The best shape of cluster for the attractive Hubbard model on a two-dimensional net with 8-rings and two sites per cell at n = 3/4

Spin-½ electrons move on an infinite two-dimensional lattice with sites A and B in each cell. Each cell's bonds, with the far end's cell offset in brackets, are of two types:
  α: A–B
  β: A–A(0,1), B–B(1,1)
Each site has three bonds.

  H = −Σ_bonds t T_ij + Σ_sites U d_i,

with T_ij = Σ_σ (c†_iσ c_jσ + h.c.), n_i = n_i↑ + n_i↓ and d_i = n_i↑ n_i↓. Here t = 1 and U = −6. There are n = 3/4 electrons per site, or 3/2 per cell, and e is the ground-state energy per site.

Which of these clusters of six sites gives the highest lower bound on e? Sites are named by position, so B10 is site B of cell (1,0).
  (a) A00 B00 A01 A02 A03 A04
  (b) A00 A01 B01 A02 A03 A04
  (c) A00 A01 A02 B02 A03 A04
  (d) A00 B00 A01 A02 B11 B22
  (e) A00 A01 B01 A02 B12 B23
  (f) A00 A01 B01 A02 B02 A03
  (g) A00 B00 A10 A11 B11 A12
  (h) A00 B00 A01 B01 B11 B12
  (i) A00 B00 A01 B01 A11 B11

Bounds are rounded outwards (lower ones down, upper ones up). Gaps come from the printed numbers.

Averaging a ground state over the lattice's symmetries keeps its energy and gives equivalent terms equal means. All sites are equivalent. So if a cluster operator h has the same total coefficient, for each type of term, as one cell of H − μ Σ n_i, then 2e − 1.5μ = ⟨h⟩, which is at least the lowest level λ of h over all sectors of particle number and Sᶻ. Each bound has its own best μ, and a cluster's means refer to a mixture of the lowest states of h with the right density. A cell has one α bond and two β bonds, so with the sites numbered as listed, equal weights are:
cluster | bonds | shape | weight of a bond (α, β) | of a site
(a) | α 12, β 13 34 45 56 | path | 1, 1/2 | 1/3
(b) | α 23, β 12 24 45 56 | tree | 1, 1/2 | 1/3
(c) | α 34, β 12 23 35 56 | tree | 1, 1/2 | 1/3
(d) | α 12, β 13 25 34 56 | path | 1, 1/2 | 1/3
(e) | α 23, β 12 24 35 56 | tree | 1, 1/2 | 1/3
(f) | α 23 45, β 12 24 46 | tree | 1/2, 2/3 | 1/3
(g) | α 12 45, β 25 34 46 | tree | 1/2, 2/3 | 1/3
(h) | α 12 34, β 13 25 46 | path | 1/2, 2/3 | 1/3
(i) | α 12 34 56, β 13 26 | path | 1/3, 1 | 1/3

Upper bounds come from trial states. Uncorrelated sites, filled at random so as to minimize just the on-site terms, have energy −2.25. A BCS state (on-site pair amplitudes up to 0.41) gives e ≤ −2.6928. Separate strips holding 8/9 of the bonds, in matrix-product states of bond dimension 120, give e ≤ −2.7000. A gap is the distance from a lower bound to −2.7000, relative to the energy −2.25 + 2.7000 = 0.4500 gained over the uncorrelated sites.

Each bound is at its best μ. N lists the particle numbers in one optimal mixture, with uncertified probabilities.
cluster | equal weights | optimized weights | gap | N | seconds
(a) | −3.3163 | −3.1255 | 95% | 4 (0.704), 5 (0.092), 6 (0.204) | 0.7
(b) | −3.2994 | −2.9785 | 62% | 4 (0.70), 5 (0.10), 6 (0.20) | 0.8
(c) | −3.2505 | −2.9669 | 59% | 4 (0.75), 6 (0.25) | 0.6
(d) | −3.2605 | −3.0754 | 83% | 4 (0.75), 6 (0.25) | 0.4
(e) | −3.2644 | −2.9723 | 61% | 4 (0.706), 5 (0.088), 6 (0.206) | 0.6
(f) | −3.1847 | −2.9257 | 50% | 4 (0.75), 6 (0.25) | 0.4
(g) | −3.2248 | −2.9761 | 61% | 4 (0.694), 5 (0.112), 6 (0.194) | 0.6
(h) | −3.2039 | −3.1466 | 99% | 4 (0.75), 6 (0.25) | 0.4
(i) | −3.5593 | −3.1509 | 100% | 4 (0.75), 6 (0.25) | 0.5

Cluster (f) is best either way. Reweighting helps (i) most, by 0.4084.

The weights of (i), at μ = −3.88, round to
  h = −0.7 T_12 − 0.3(T_34 + T_56)/2 − 2(T_13 + T_26)/2 − 7.95(d_1 + d_2)/2 − 4.06(d_3 + d_6)/2 + 0.01(d_4 + d_5)/2 + 4.92(n_1 + n_2)/2 + 2.85(n_3 + n_6)/2 − 0.01(n_4 + n_5)/2.
With 0, 1, 2, … electrons the lowest levels are about 0.00, −0.03, −0.40, −0.42, −0.481, −0.483, −0.486, −0.43, −0.42, 1.08, 1.32, 3.19, 3.52. The proved minimum gives e ≥ [−0.4857 − 3.88 × 1.5]/2 ≥ −3.1529. A separate certificate, not shown, has less rounded coefficients, and its own minimum over all particle numbers gives −3.1509.

The weights of (c), at μ = −3.33, round to
  h = −T_34 − 0.23(T_12 + T_56)/2 − 1.77(T_23 + T_35)/2 − 0.01(d_1 + d_6)/2 − 2.45(d_2 + d_5)/2 − 8.6 d_3 − 0.94 d_4 + 0.04(n_1 + n_6)/2 + 1.36(n_2 + n_5)/2 + 4.72 n_3 + 0.54 n_4.
The levels are about 0.00, −0.04, −0.900, −0.907, −0.939, −0.930, −0.941, −0.87, −0.84, −0.75, −0.70, 1.13, 1.32. The proved minimum gives e ≥ [−0.9406 − 3.33 × 1.5]/2 = −2.9678. A separate certificate with less rounded coefficients gives −2.9669.

For (f), at μ = −3.35, h is the sum over rows of the coefficient times the average of the operators.
operators | equal share | mean at equal shares (uncertified) | optimized coefficient, rounded
T_ij on β bonds, total −2:
  T_12, T_46 | 2/3 | 1.32 | −0.9
  T_24 | 1/3 | 0.70 | −1.1
d_i, total −12:
  d_1, d_6 | 1/3 | 0.29 | −0.54
  d_2, d_4 | 1/3 | 0.40 | −10.61
  d_3, d_5 | 1/3 | 0.16 | −0.85
n_i, total 6.7:
  n_1, n_6 | 1/3 | 0.77 | 0.29
  n_2, n_4 | 1/3 | 1.08 | 5.93
  n_3, n_5 | 1/3 | 0.39 | 0.48
The terms that leave no choice add −(T_23 + T_45)/2.
The levels are about 0.00, −0.05, −0.65, −0.64, −0.825, −0.72, −0.831, −0.72, −0.810, −0.39, −0.33, 1.23, 1.40. The proved minimum gives e ≥ [−0.8307 − 3.35 × 1.5]/2 ≥ −2.9279. A separate certificate with less rounded coefficients gives −2.9257. Equal weights let ⟨n_2⟩ exceed ⟨n_3⟩ by 0.69, and the optimum brings both to about 0.75.

The gap 0.2257 of (f) splits among the terms of H by the difference of their uncertified means:
term | coefficient per site | mean in the bound | in the best trial state | part of the gap
T_ij on α bonds | −0.5 | 0.8615 | 0.6752 | 0.093
T_ij on β bonds | −1 | 0.8211 | 0.4713 | 0.350
d_i | −6 | 0.2790 | 0.3152 | −0.217

Two shapes can share H, each adding its own λ. Pairing (f) with (a), (b), (c), (d), (e), (g), (h) or (i) gains nothing at this precision.

Result: −2.9257 ≤ e ≤ −2.7000, a gap of 50%. The lower bound comes from the separate certificate for cluster (f). The best mean-field energy found, −2.6928, is too high by 0.0072 to 0.2329.

With U tripled, the optimized bounds become (a) −7.0787, (b) −6.9917, (c) −6.9868, (d) −7.0657, (e) −6.9910, (f) −6.9703, (g) −6.9911, (h) −7.1164 and (i) −7.1181, so the lead is unchanged.